An angle-dependent inverse-square term in three dimensions

(a) In polar coordinates in three dimensions, let K = −∇² − 4/r + V(θ)/r² with V = cos θ − cos²θ + cos³θ (ħ²/2m = 1). Decide whether K is bounded below on states with L_z = 2, and if so enclose its lowest energy E₀ there.
(b) As in (a), with V = cos θ − 2 cos²θ + cos³θ.
(c) As in (a), with V = cos θ − 16 cos²θ + cos³θ.

Bounds are rounded outwards (lower ones down, upper ones up). Gaps and percentages come from the rounded numbers as printed.

(a) Let Λ be the lowest level with L_z = 2 of the angular operator H = L² + V. The radial problem has Λ/r², so by Hardy's inequality K is bounded below in this sector if Λ > −1/4, and not if Λ < −1/4. Writing ψ = f(θ) sin²θ e^(2iϕ) turns H into −Δ + V on f, where Δf = f″ + 5f′ cot θ, with weight sin⁵θ, and V gains the constant 6. With c = cos θ ∈ [−1, 1] and the constant 6 included, V = c³ − c² + c + 6.

For real W(θ), integrating ‖f′ + Wf‖² by parts gives H = A†A + U, with A = d/dθ + W and U = V + div W − W², where div W = W′ + 5W cot θ. As A†A ≥ 0, Λ ≥ inf U, and a number lies under U if the difference can be written with no negative term. With W = (bc + a) sin θ, U = b²c⁴ + (2ab + 1)c³ + (a² − b² + 7b − 1)c² + (−2ab + 6a + 1)c − a² − b + 6, and inf U is largest near a = −0.208 and b = 0.243. For W = (c/4 − 1/5) sin θ,
  div W = 7c²/4 − 6c/5 − 1/4 and W² = −c⁴/16 + c³/10 + 9c²/400 − c/10 + 1/25
  U = c⁴/16 + 9c³/10 + 291c²/400 − c/10 + 571/100
  U − 57/10 = (c + 1)[(121/400)(c − 2/11)² + c²(c/16 + 107/200)] ≥ 0
so Λ ≥ 57/10 = 5.7.

Take f = 1 − c/4, so that f′ = (1/4) sin θ. Averaging over the normalized measure, ⟨cⁿ⁺²⟩/⟨cⁿ⟩ = (n + 1)/(n + 7) and odd moments vanish, so ⟨c²⟩ = 1/7 and ⟨c⁴⟩ = 1/21. Then
  norm = ⟨c²/16 − c/2 + 1⟩ = 1/112 + 1 = 113/112
  kinetic = ⟨−c²/16 + 1/16⟩ = −1/112 + 1/16 = 3/56
  potential = ⟨c⁵/16 − 9c⁴/16 + 25c³/16 − 9c²/8 − 2c + 6⟩ = −3/112 − 9/56 + 6 = 93/16
and Λ ≤ (3/56 + 93/16)/(113/112) = 657/113 < 5.81416.

So K is bounded below in this sector. Its Friedrichs extension has E₀ = −16/(1 + 2√(Λ + 1/4))², which increases with Λ: E₀ ≥ −16/(1 + 2√(119/20))² > −0.46301 and E₀ ≤ −16/(1 + 2√(2741/452))² < −0.45575.

So −0.46301 ≤ E₀ ≤ −0.45575, a gap of 1.6% of the binding energy. Numerically (uncertified) E₀ ≈ −0.456032. On the same scale the lower bound misses it by 1.5%, and the upper by 0.062%.

(b) With c = cos θ ∈ [−1, 1] and the constant 6 included, V = c³ − 2c² + c + 6.

With W = (bc + a) sin θ, U = b²c⁴ + (2ab + 1)c³ + (a² − b² + 7b − 2)c² + (−2ab + 6a + 1)c − a² − b + 6, and inf U is largest near a = −0.215 and b = 0.380. For W = (11c/30 − 7/30) sin θ,
  div W = 77c²/30 − 7c/5 − 11/30 and W² = −121c⁴/900 + 77c³/450 + 2c²/25 − 77c/450 + 49/900
  U = 121c⁴/900 + 373c³/450 + 73c²/150 − 103c/450 + 5021/900
  U − 111/20 = (c − 1/6)²[(c + 1)(121c/900 + 499/675) + 377/10800] + (119c/24300 + 319/43200) ≥ 0
so Λ ≥ 111/20 = 5.55.

Take f = 1 − c/4 + c²/4, so that f′ = (1/4 − c/2) sin θ. Averaging over the normalized measure, ⟨cⁿ⁺²⟩/⟨cⁿ⟩ = (n + 1)/(n + 7) and odd moments vanish, so ⟨c²⟩ = 1/7, ⟨c⁴⟩ = 1/21 and ⟨c⁶⟩ = 5/231. Then
  norm = ⟨c⁴/16 − c³/8 + 9c²/16 − c/2 + 1⟩ = 1/336 + 9/112 + 1 = 13/12
  kinetic = ⟨−c⁴/4 + c³/4 + 3c²/16 − c/4 + 1/16⟩ = −1/84 + 3/112 + 1/16 = 13/168
  potential = ⟨c⁷/16 − c⁶/4 + 7c⁵/8 − 11c⁴/8 + 29c³/16 + 7c²/8 − 2c + 6⟩ = −5/924 − 11/168 + 1/8 + 6 = 2797/462
and Λ ≤ (13/168 + 2797/462)/(13/12) = 11331/2002 < 5.6599.

So K is bounded below in this sector. Its Friedrichs extension has E₀ = −16/(1 + 2√(Λ + 1/4))², which increases with Λ: E₀ ≥ −16/(1 + 2√(29/5))² > −0.4730 and E₀ ≤ −16/(1 + 2√(23663/4004))² < −0.4656.

So −0.4730 ≤ E₀ ≤ −0.4656, a gap of 1.6% of the binding energy. Numerically (uncertified) E₀ ≈ −0.46577. On the same scale the lower bound misses it by 1.6%, and the upper by 0.036%.

(c) With c = cos θ ∈ [−1, 1] and the constant 6 included, V = c³ − 16c² + c + 6.

With W = (bc + a) sin θ, U = b²c⁴ + (2ab + 1)c³ + (a² − b² + 7b − 16)c² + (−2ab + 6a + 1)c − a² − b + 6, and inf U is largest near a = −0.485 and b = 2.51. For W = (5c/2 − 1/2) sin θ,
  div W = 35c²/2 − 3c − 5/2 and W² = −25c⁴/4 + 5c³/2 + 6c² − 5c/2 + 1/4
  U = 25c⁴/4 − 3c³/2 − 9c²/2 + c/2 + 13/4
  U − 7/3 = 25c⁴/4 − 3c³/2 − 9c²/2 + c/2 + 11/12 = (25/4)(c² − 3c/25 − 3/8)² + (39/400)(c − 25/78)² + 277/9984 ≥ 0
so Λ ≥ 7/3 > 2.333.

Take f = 1 − c/2 + 2c², so that f′ = (1/2 − 4c) sin θ. Averaging over the normalized measure, ⟨cⁿ⁺²⟩/⟨cⁿ⟩ = (n + 1)/(n + 7) and odd moments vanish, so ⟨c²⟩ = 1/7, ⟨c⁴⟩ = 1/21 and ⟨c⁶⟩ = 5/231. Then
  norm = ⟨4c⁴ − 2c³ + 17c²/4 − c + 1⟩ = 4/21 + 17/28 + 1 = 151/84
  kinetic = ⟨−16c⁴ + 4c³ + 63c²/4 − 4c + 1/4⟩ = −16/21 + 9/4 + 1/4 = 73/42
  potential = ⟨4c⁷ − 66c⁶ + 161c⁵/4 − 47c⁴ + 37c³/4 + 17c²/2 − 5c + 6⟩ = −10/7 − 47/21 + 17/14 + 6 = 149/42
and Λ ≤ (73/42 + 149/42)/(151/84) = 444/151 < 2.941.

So K is bounded below in this sector. Its Friedrichs extension has E₀ = −16/(1 + 2√(Λ + 1/4))², which increases with Λ: E₀ ≥ −16/(1 + 2√(31/12))² = −16/(1 + √93/3)² > −0.901 and E₀ ≤ −16/(1 + 2√(1927/604))² < −0.765.

So −0.901 ≤ E₀ ≤ −0.765, a gap of 17% of the binding energy. Numerically (uncertified) E₀ ≈ −0.7790. On the same scale the lower bound misses it by 16%, and the upper by 1.8%.